Temple's bound for an excited level of BeLi₂H₂¹¹⁺ as a piece of the body-centred cubic lattice

Nuclei 1–5, of charges 3, 1, 4, 1, 3, are fixed at (0,2,1), (1,1,0), (2,0,1), (3,1,0) and (4,2,1), in units of 0.8/√3. An electron in ℝ³, at distances r₁, …, r₅ from them, has H = −½Δ − 3/r₁ − 1/r₂ − 4/r₃ − 1/r₄ − 3/r₅ in atomic units. We enclose the lowest level E that transforms like x under Cs, about the centroid, from a trial function's mean ⟨H⟩ and variance σ².

Bounds are rounded outwards (lower ones down, upper ones up), and gaps come from the printed numbers. Each basis's ⟨H⟩ and Eckart's numerator are rounded up, and ρ and Eckart's denominator down.

The point group Cs makes the sites within {1,5} and {2,4} equivalent. The distances, which the sums use unrounded, are
site | to 1 | to 2 | to 3 | to 4 | to 5 | others' charge/distance, summed
1 | 0 | 0.8 | 1.31 | 1.53 | 1.85 | 6.59
2 | 0.8 | 0 | 0.8 | 0.924 | 1.53 | 11.8
3 | 1.31 | 0.8 | 0 | 0.8 | 1.31 | 7.09

All trial functions below have E's symmetry. If ρ is at most the next level of that symmetry, then ⟨(H−E)(H−ρ)⟩ ≥ 0, so E ≥ ⟨H⟩ − σ²/(ρ − ⟨H⟩) once ⟨H⟩ < ρ. Birman–Schwinger with N Sturmian shells on each of the 5 sites and a bounded tail certifies these floors under the first three such levels:
N | lowest | second | third | time
2 | −18.1 | −12.0 | −10.6 | 30 ms
4 | −12.5 | −8.72 | −6.83 | 30 ms
6 | −11.7 | −8.06 | −6.51 | 90 ms
8 | −11.5 | −7.92 | −6.47 | 0.3 s
11 | −11.35 | −7.865 | −6.458 | 2.9 s
So take ρ = −7.87.

As a first trial function u, add up
2e^(−rᵢ²) + 10e^(−5rᵢ²) + 6e^(−30rᵢ²) for i = 1, and its negative for i = 5;
2e^(−rᵢ²) + 3e^(−5rᵢ²) for i = 2, and its negative for i = 4.
With T = −½Δ and V = T − H, normalized u has ⟨T⟩ = 4.58, ⟨V⟩ = 15.56, ‖Tu‖² = 65.8, 2⟨Tu,Vu⟩ = 237.2 and ⟨V²⟩ = 310.6. So ⟨H⟩ is in [−10.99, −10.98] and σ² = ‖Hu‖² − ⟨H⟩² ≈ 65.8 − 237.2 + 310.6 − 120.6, from unrounded integrals, is at most 18.7, which gives E ≥ −10.99 − 18.7/3.11 ≥ −17.1.

Now give each site Gaussians with exponents 0.1×2.5ʲ, j = 0–32 for s, 0–16 for p, 0–7 for d and 2–5 for f, and keep their combinations of that symmetry; the interval integrals take 15 s. Temple uses the Ritz vector, and Lehmann's bound is Temple's maximized over the basis, which grows in j or in angular momentum, whichever gives the smaller σ². The split is the percentage of σ² within 0.04 of a site, from 0.04 to 0.4, and beyond 0.4 (uncertified).
basis | size | ⟨H⟩ | σ² ≤ | split | Temple | Lehmann | its gap/(−E)
s, j≤4 | 10 | −10.77 | 23.1 | 39/51/10 | −18.8 | −15.6 | 43%
s, j≤7 | 16 | −11.10 | 15.5 | 81/14/5 | −15.9 | −14.1 | 27%
s, j≤11 | 24 | −11.11 | 4.14 | 67/13/20 | −12.4 | −12.3 | 11%
s, j≤16 | 34 | −11.118 | 1.66 | 18/33/49 | −11.63 | −11.55 | 3.8%
sp, j≤16 | 153 | −11.2824 | 0.381 | 71/7/22 | −11.395 | −11.382 | 0.88%
sp, j≤21 | 163 | −11.2824 | 0.141 | 21/20/59 | −11.324 | −11.317 | 0.31%
spd, j≤21 | 259 | −11.28910 | 0.0319 | 85/4/11 | −11.2985 | −11.2978 | 0.077%
spd, j≤26 | 269 | −11.28910 | 0.00763 | 37/16/47 | −11.2914 | −11.2912 | 0.019%
spdf, j≤26 | 337 | −11.289236 | 0.00310 | 89/3/8 | −11.29015 | −11.29011 | 0.0077%
spdf, j≤32 | 349 | −11.289236 | 0.000534 | 37/19/44 | −11.28940 | −11.28938 | 0.0013%
In the last row Temple's bound is 0.000534/3.42 ≈ 0.00016 under ⟨H⟩, and beats the Sturmian floor −11.35.

Raising the top exponent from 2.2×10⁹ to 5.4×10¹¹ divides σ² by 5.8 and lifts Temple's bound by 0.00075, while the unrounded ⟨H⟩ moves by less than 10⁻⁹. A missing cusp costs variance in proportion to (charge × ψ)² at the site. The best ψ has |ψ| = 2.0 at {1,5}, |ψ| = 0.53 at {2,4} and |ψ| < 0.0001 at {3}, which, counting every site, predicts shares of 99%, 1% and <1%; within 0.04 of the sites, the row spdf, j≤26 has 99%, 1% and <1%. In the row s, j≤4, Lehmann's vector cuts Temple's error, measured from −11.289236, 1.7-fold although only 72% of it is the wanted state; 12% is the last row's second Ritz state, at −7.83.

Leaving out some of the 349 functions moves the two unrounded bounds as follows:
left out | ⟨H⟩ rises by | Lehmann falls by
j>11 | 4.0×10⁻⁵ | 0.16
exponents up to 0.25 | 3.7×10⁻⁷ | 2.0×10⁻⁶
p | 0.0054 | 0.022
d | 0.0035 | 0.012
f | 0.00013 | 0.0010
those on {1,5} | 0.46 | 0.36
those on {2,4} | 0.0074 | 0.021
those on {3} | 0.0016 | 0.0040

The second level's floor from N = 2, −12.0, is under E itself and can't serve as ρ. With ρ = −8.72 from N = 4, Temple's last gap would be 0.00021 in place of 0.00016. Lehmann's method with two levels under ρ = −6.46 gives E ≥ −11.28934. Its floor for the second level of this symmetry, with the second Ritz value, puts that level in [−7.83009, −7.82950], which is [3.45914, 3.45984] above E. By Eckart's inequality, at most (⟨H⟩ − E)/(ρ − E) ≤ 0.00011/3.41 ≤ 3.3×10⁻⁵ of the last Ritz vector's squared norm lies outside the true state. Altogether −11.28934 ≤ E ≤ −11.289236.